Three proposed lower bounds for three attracting masses, 1, 2 and 7

In the 3D continuum (ħ = 1), three particles with masses 1, 2 and 7 have
H = p₁²/2 + p₂²/4 + p₃²/14 − 5/r₁₂ − 2/r₁₃ − 2/r₂₃.
E is the bottom of the spectrum at zero total momentum.
Test these claims.
(a) Pair 12 has at least −25/3, and particle 3, with reduced mass 2.1, is bound best when the pair is one point, so E ≥ −25/3 − 2.1·4²/2.
(b) With reduced masses 2/3, 7/8 and 14/9, no pair can lie below its own ground state, so E ≥ −25/3 − 7/4 − 28/9.
(c) The local energy of exp(−10r₁₂/3 − 7r₁₃/4 − 28r₂₃/9) is −475/36 − (35/6)·cos θ₁ − (140/27)·cos θ₂ − (7/9)·cos θ₃, with θᵢ the angle at i. A triangle's cosines sum to at most 3/2, at 60°, so E ≥ −475/36 − (35/6 + 140/27 + 7/9)/2.

Final and intermediate bounds are rounded outwards (lower ones down, upper ones up) unless marked otherwise, with their coefficients rounded in the safe direction. Gaps come from the printed bounds.

1. A trial state. Any state's mean energy bounds E from above. Put r₁₂ = x + y, r₁₃ = x + z, r₂₃ = y + z, with volume r₁₂r₁₃r₂₃ dx dy dz. For the weight exp(−αx − βy − γz), let Π = αβγ. In units of 1/Π³, the overlap (the integral of 1) is 2(α + β + γ)(αβ + αγ + βγ) − 4Π, and the integral of 1/r₁₂ is 2α²β² + (α + β + γ)Π. By parts, ψ = e^(−F) has ⟨p²⟩ = ⟨∇²F⟩/2. Take ψ = exp(−2r₁₂ − 3r₁₃/2 − 5r₂₃/2).
ψ² has (α, β, γ) = (7, 9, 8), Π = 504 and overlap 2·24·191 − 4·504 = 7152. 1/r₁₂ gives 2·63² + 12096 = 20034, 1/r₁₃ gives 2·56² + 12096 = 18368 and 1/r₂₃ gives 2·72² + 12096 = 22464.
Then p₁² gives 2·20034 + (3/2)·18368 = 67620, p₂² gives 2·20034 + (5/2)·22464 = 96228 and p₃² gives (3/2)·18368 + (5/2)·22464 = 83712. The kinetic energy is (1/2)·67620 + (1/4)·96228 + (1/14)·83712 = 446925/7 and the net attraction is 5·20034 + 2·18368 + 2·22464 = 181834.
Multiplying the exponents by λ gives ⟨H⟩ ≤ 8.9271λ² − 25.424λ. At λ ≈ 1.424, E ≤ −25.424²/(4·8.9271) ≤ −18.10.

2. A bound that holds. Each of these momenta is conjugate to its pair's separation, and is squared using p₁ + p₂ + p₃ = 0:
k₁₂ = 2p₁/3 − p₂/3, k₁₂² = 2p₁²/3 + p₂²/3 − 2p₃²/9
k₁₃ = 0.6p₁ − 0.4p₃, k₁₃² = 0.6p₁² − 0.24p₂² + 0.4p₃²
k₂₃ = p₂/2 − p₃/2, k₂₃² = −p₁²/4 + p₂²/2 + p₃²/2
The kinetic energy is at least 0.607k₁₂² + 0.248k₁₃² + 0.214k₂₃², term by term:
p₁²: (2/3)·0.607 + 0.6·0.248 − (1/4)·0.214 ≤ 1/2
p₂²: (1/3)·0.607 − 0.24·0.248 + (1/2)·0.214 ≤ 1/4
p₃²: −(2/9)·0.607 + 0.4·0.248 + (1/2)·0.214 ≤ 1/14
As ak² − g/r ≥ −g²/(4a), E ≥ −(25/0.607 + 4/0.248 + 4/0.214)/4 ≥ −19.01.

3. The claims.
(a) comes to −25.14 (rounded down), and is sound. In Jacobi coordinates the kinetic energy has no cross term, and at fixed r₁₂ the outer part can be shared as 2 : 2 between two atoms.
(b) comes to −13.20 (rounded down), and is false: the trial state lies at least 4.9 below it. At zero total momentum the pairs' kinetic energies add up to the total only with the weights (mᵢ + mⱼ)/10, which are 3/10, 4/5 and 9/10.
(c) comes to −19.09 (rounded up). That's true, as E ≥ −19.01, but the argument fails. With unequal weights the equilateral triangle isn't the worst: the cosine terms reach 35/6 + 140/27 − 7/9 ≈ 10.24, not 5.898.

Result: −19.01 ≤ E ≤ −18.10. Relative to the trial state's total binding, 18.10, the gaps are 5.0% (shared kinetic energy) and 38.9% (claim (a)).